The first electron miniband of an InGaAs-based superlattice with ten layers in 31.8 nm

At zero in-plane momentum, an electron's envelope u(z) has H = −(d/dz) p (d/dz) + V, with p = (38.1/m) meV nm² for a relative mass m. These model layers repeat without end:

layer | material | d (nm) | V (meV) | m
1 | In0.52Al0.48As | 0.8 | 520 | 0.075
2 | In0.53Ga0.47As | 4 | 0 | 0.043
3 | In0.52Al0.48As | 1.5 | 520 | 0.075
4 | In0.53Ga0.47As | 5 | 0 | 0.043
5 | In0.52Al0.48As | 2 | 520 | 0.075
6 | In0.53Ga0.47As | 6 | 0 | 0.043
7 | In0.52Al0.48As | 2 | 520 | 0.075
8 | InP | 4 | 240 | 0.08
9 | In0.52Al0.48As | 1.5 | 520 | 0.075
10 | In0.53Ga0.47As | 5 | 0 | 0.043

Enclose miniband 1 for all Bloch vectors, in meV.

All bounds are rounded outwards (lower ones down, upper ones up). Widths, gaps and percentages come from the printed bounds.

A free (Neumann) cut lets u jump, so it can only lower the levels. A hard (Dirichlet) one forces u = 0, and can only raise them. Neither leaves any dependence on the Bloch vector. Cutting all ten interfaces leaves boxes with levels V + p(jπ/d)², from j = 0 if free and j = 1 if hard. Here p ≈ 508, 886, 508, 886, 508, 886, 508, 476, 508, 886 and pπ²/d² ≈ 7834, 547, 2228, 350, 1253, 243, 1253, 294, 2228, 350. Rounded outwards, the free levels start 0, 0 and the hard ones 243, 350.

Cutting through the middles of layers 1, 3, 5, 7 and 9 leaves five wells.

between layers | lowest free levels ≥ | lowest hard levels ≤
1 and 3 | 92.35 | 268.20
3 and 5 | 93.93 | 161.64
5 and 7 | 81.35 | 118.81, 491.97
7 and 9 | 307.09 | 398.38
9 and 1 | 73.30, 400.86 | 193.39

Sorted, these put miniband 1 in [73.30, 118.81] and miniband 2 above 81.35, which doesn't separate them.

Each level is certified by a count. A layer's solution with end values u and w gives ⟨H − E⟩ = a(u² + w²) − 2buw, where q = √(|E − V|/p), a = pq cot qd and b = pq/sin qd (hyperbolic if E < V). Adding these forms gives an exact Schur complement, a cyclic matrix in which neighbouring interfaces couple by −b (the last by +b if u is antiperiodic). So the levels below E number Σ ⌊qd/π⌋, over layers with E > V, plus that matrix's negative pivots (Wittrick–Williams).

By Floquet theory the bottom of miniband 1 is the first periodic level. At E = 90.09, with p and q unrounded in the later columns:

layer | E − V | q | qd | a | b
1 | −429.91 | 0.9199 | 0.736 | 745.706 | 581.105
2 | 90.09 | 0.3189 | 1.275 | 85.953 | 295.316
3 | −429.91 | 0.9199 | 1.380 | 530.493 | 251.055
4 | 90.09 | 0.3189 | 1.594 | −6.652 | 282.610
5 | −429.91 | 0.9199 | 1.840 | 491.518 | 152.301
6 | 90.09 | 0.3189 | 1.913 | −100.708 | 299.943
7 | −429.91 | 0.9199 | 1.840 | 491.518 | 152.301
8 | −149.91 | 0.5610 | 2.244 | 273.272 | 57.298
9 | −429.91 | 0.9199 | 1.380 | 530.493 | 251.055
10 | 90.09 | 0.3189 | 1.594 | −6.652 | 282.610

From the interface before layer 1, the diagonal is 739.054, 831.659, 616.446, 523.841, 484.866, 390.810, 390.810, 764.790, 803.765, 523.841 and the corner entry −282.610. These rounded entries have pivots 739, 375, 384, 360, 263, 303, 93.4, 517, 797, 0.26, of the same signs as the exact ones, so the count is 0 + 0 = 0 and the bottom is above 90.09.

The top of miniband 1 is the first antiperiodic level. At E = 90.35:

layer | E − V | q | qd | a | b
1 | −429.65 | 0.9197 | 0.736 | 745.641 | 581.135
2 | 90.35 | 0.3193 | 1.277 | 85.508 | 295.577
3 | −429.65 | 0.9197 | 1.379 | 530.389 | 251.098
4 | 90.35 | 0.3193 | 1.597 | −7.313 | 283.033
5 | −429.65 | 0.9197 | 1.839 | 491.397 | 152.344
6 | 90.35 | 0.3193 | 1.916 | −101.734 | 300.673
7 | −429.65 | 0.9197 | 1.839 | 491.397 | 152.344
8 | −149.65 | 0.5606 | 2.242 | 273.059 | 57.362
9 | −429.65 | 0.9197 | 1.379 | 530.389 | 251.098
10 | 90.35 | 0.3193 | 1.597 | −7.313 | 283.033

From the interface before layer 1, the diagonal is 738.328, 831.149, 615.897, 523.076, 484.084, 389.663, 389.663, 764.456, 803.448, 523.076 and the corner entry 283.033. These rounded entries have pivots 738, 374, 382, 358, 260, 301, 88.8, 503, 797, −0.29, of the same signs as the exact ones, so the count is 0 + 1 = 1 and the top is below 90.35.

Bisecting on the same count gives the levels for each choice of cut:

cut at | bottom ≥ | top ≤ | excess over the last row's width | time
every interface | 0 | 243 | 9.7×10⁴% | –
every barrier | 73.30 | 118.81 | 1.8×10⁴% | 0.6 s
middle of layer 1 only | 86.54 | 94.06 | 2908% | 0.2 s on average
middle of layer 2 only | 82.5 | 94.5 | 4700% | –
middle of layer 3 only | 89.19 | 95.70 | 2504% | –
middle of layer 4 only | 88.94 | 95.81 | 2648% | –
middle of layer 5 only | 89.15 | 93.13 | 1492% | –
middle of layer 6 only | 88.30 | 92.17 | 1448% | –
middle of layer 7 only | 85.84 | 91.34 | 2100% | –
middle of layer 8 only | 90.072 | 90.367 | 18% | –
middle of layer 9 only | 83.09 | 92.49 | 3660% | –
middle of layer 10 only | 80.6 | 93.7 | 5140% | –
no cut | 90.095 | 90.345 | – | 0.2 s

The free cut in layer 9 loses about 7.0 at the bottom. Adding γu² just after it and subtracting γu² just before it changes nothing in the uncut crystal, but makes the bound 88.299 at γ = 200, 90.086 at γ = 400 and −745.244 at γ = 790 meV nm. These γ are chosen from the uncut crystal's edge state, as about half, once and twice its p(du/dz)/u ≈ 397 there.

With no cut, the bottom is also at most 90.096 and the top at least 90.344, so the width lies in [0.248, 0.250]. Miniband 2 starts in [96.846, 96.847], so the gap above lies in [6.501, 6.503].